Bose–Hubbard model on the face-centred cubic lattice at filling 1

Each site of the infinite face-centred cubic lattice holds any number of bosons, n = b†b. A site has 12 neighbours.
H = −Σ_⟨ij⟩ K_ij + Σ u_i, with K_ij = b_i†b_j + h.c. and u = 8n(n − 1).
Bound e, the lowest energy per site at mean density ⟨n⟩ = 1.

Bounds and percentage ranges are rounded outwards (lower ends down, upper ends up). Gaps and other percentages come from the printed numbers.

Anderson's bound writes H as a sum of overlapping cluster Hamiltonians h, each at least its lowest level. Single bonds need no chemical potential here. Each h conserves N = Σ n, so small N can be diagonalized (levels at or near the minimum are rounded down, to certified floors). For the tail of large N, h is bounded by a sum of one-site floors, since ±K_ij ≤ n_i + n_j.
A bond has h = −K₁₂ + (1/12)(u₁ + u₂). On |1, 1⟩, |2, 0⟩ (symmetrized) it is [0, −2; −2, 4/3]. For N = 0…3 the lowest levels are 0, −1, −1.4416, −1.239. For whole n the floor is (2/3)n² − (5/3)n ≥ 0.6n − 28/15 on each end, so h ≥ 0.6N − 56/15, which is at least −1.3334 from N = 4 on. So e ≥ 6 × (−1.4416) ≥ −8.650.

For the star of bonds around a site, let h be 0.53u − 0.15n at the centre, plus the mean of 0.47u + 0.7n − 6K over its 12 neighbours. For N = 0…15 the lowest levels are 0, −1.781, −2.723, −3.451, −4.048, −4.548, −4.968, −5.318, −5.604, −5.83, −5.997, −6.107, −6.1611, −6.159, −6.101, −5.987, and none is below −5.817 from there to N = 28. For whole n the floor is 4.24n² − 10.39n ≥ 0.82n − 6.97 on the centre and (47/150)n² − 0.755n ≥ 0.82n − 1.905 on each of 12 tips, so h ≥ 0.82N − 29.83, which is at least −6.05 from N = 29 on. The stars add up to H with u replaced by u + 0.55n, so e ≥ −0.55 − 6.1611 ≥ −6.712.

Trial states bound e from above. The best Gutzwiller product of one-site states that was found has probabilities P(0), P(1), … ≈ 0.239, 0.545, 0.195, 0.020, 0.001, <0.001, … with |⟨b⟩| = 0.94. From its unrounded amplitudes, on-site energy 4.191 and hopping −10.601 give e ≤ −6.410. Products of clusters of 2 sites, holding 1/12 of the bonds, give −6.415. Those of 3 sites, holding 1/6 of the bonds, give −6.420. Those of 4 sites, holding 1/4 of the bonds, give −6.427.

In the table, a cluster's bonds first have equal weights within a class, each with its share of its ends. Then each u, n and bond gets its own weight. The chemical potential is optimized for every entry. Sectors up to the listed N are certified one by one, on symmetric states, which hold the lowest level by Perron–Frobenius. A 4-clique is four mutually bonded sites, and also counts as two triangles on one bond. Gaps from the reweighted bounds to −6.427 are relative to T = 10.6, the size of the hopping energy in the cluster product.
clusters | sites | N ≤ | states in the largest sector | e ≥ (equal) | e ≥ (reweighted) | gap | seconds
bonds | 2 | 24 | 13 | −8.650 | −8.650 | 21% | 0.05
triangles | 3 | 7 | 8 | −7.816 | −7.816 | 13% | 0.03
4-cliques | 4 | 8 | 15 | −7.435 | −7.435 | 9.5% | 0.03
two triangles on one bond | 4, 4, 4 | 8 | 55 | −7.447 | −7.435 | 9.5% | 0.2
stars | 13 | 30 | 24064 | −6.713 | −6.709 | 2.7% | 8

Once averaged over the lattice's symmetries, a state has the same ⟨n⟩, ⟨u⟩ and ⟨K⟩ throughout each class, and reweighting exploits that. The optimum of the equally weighted stars has these uncertified averages:
part | averages | its best share of the class's u or K
α: 1 site of degree 12 | ⟨n⟩ = 1.00, ⟨u⟩ = 4.11 | 0.53
β: 12 sites of degree 1 | ⟨n⟩ = 1.00, ⟨u⟩ = 3.89 | 0.47
12 bonds α–β | ⟨K⟩ = 1.79 | 1.00
After reweighting, ⟨u⟩ = 4.01 on sites and ⟨K⟩ = 1.79 on bonds. Leaving the weights of n or of u unoptimized gives −6.710 or −6.713. With all weights free, also making equivalent sites agree on every P(n) up to n = 4 adds nothing visible. At the reweighted optimum (−6.709) the 13-site cluster has N = 13, and P(n) ≈ 0.231, 0.557, 0.193, 0.018, 0.001, <0.001, … on a site of degree 12, against 0.238, 0.546, 0.195, 0.020, 0.001, <0.001, … in the cluster product. Thus −6.709 ≤ e ≤ −6.427, and the Gutzwiller bound is too high by 0.16% to 2.9% of T.

With the hopping scaled by s, using reweighted 4-cliques:
s | e ≥ | Gutzwiller e ≤ | its largest |⟨b⟩|
1/4 | −0.530 | −0.017 | 0.37
1/2 | −2.314 | −1.519 | 0.83
3/4 | −4.756 | −3.835 | 0.91
5/4 | −10.220 | −9.111 | 0.96
3/2 | −13.065 | −11.886 | 0.97
2 | −18.853 | −17.565 | 0.98
As e is concave in s, the true hopping energy at s = 1 is at least (−18.853 + 6.427)/1 = −12.426 and at most (−6.427 + 2.314)/0.5 = −8.226.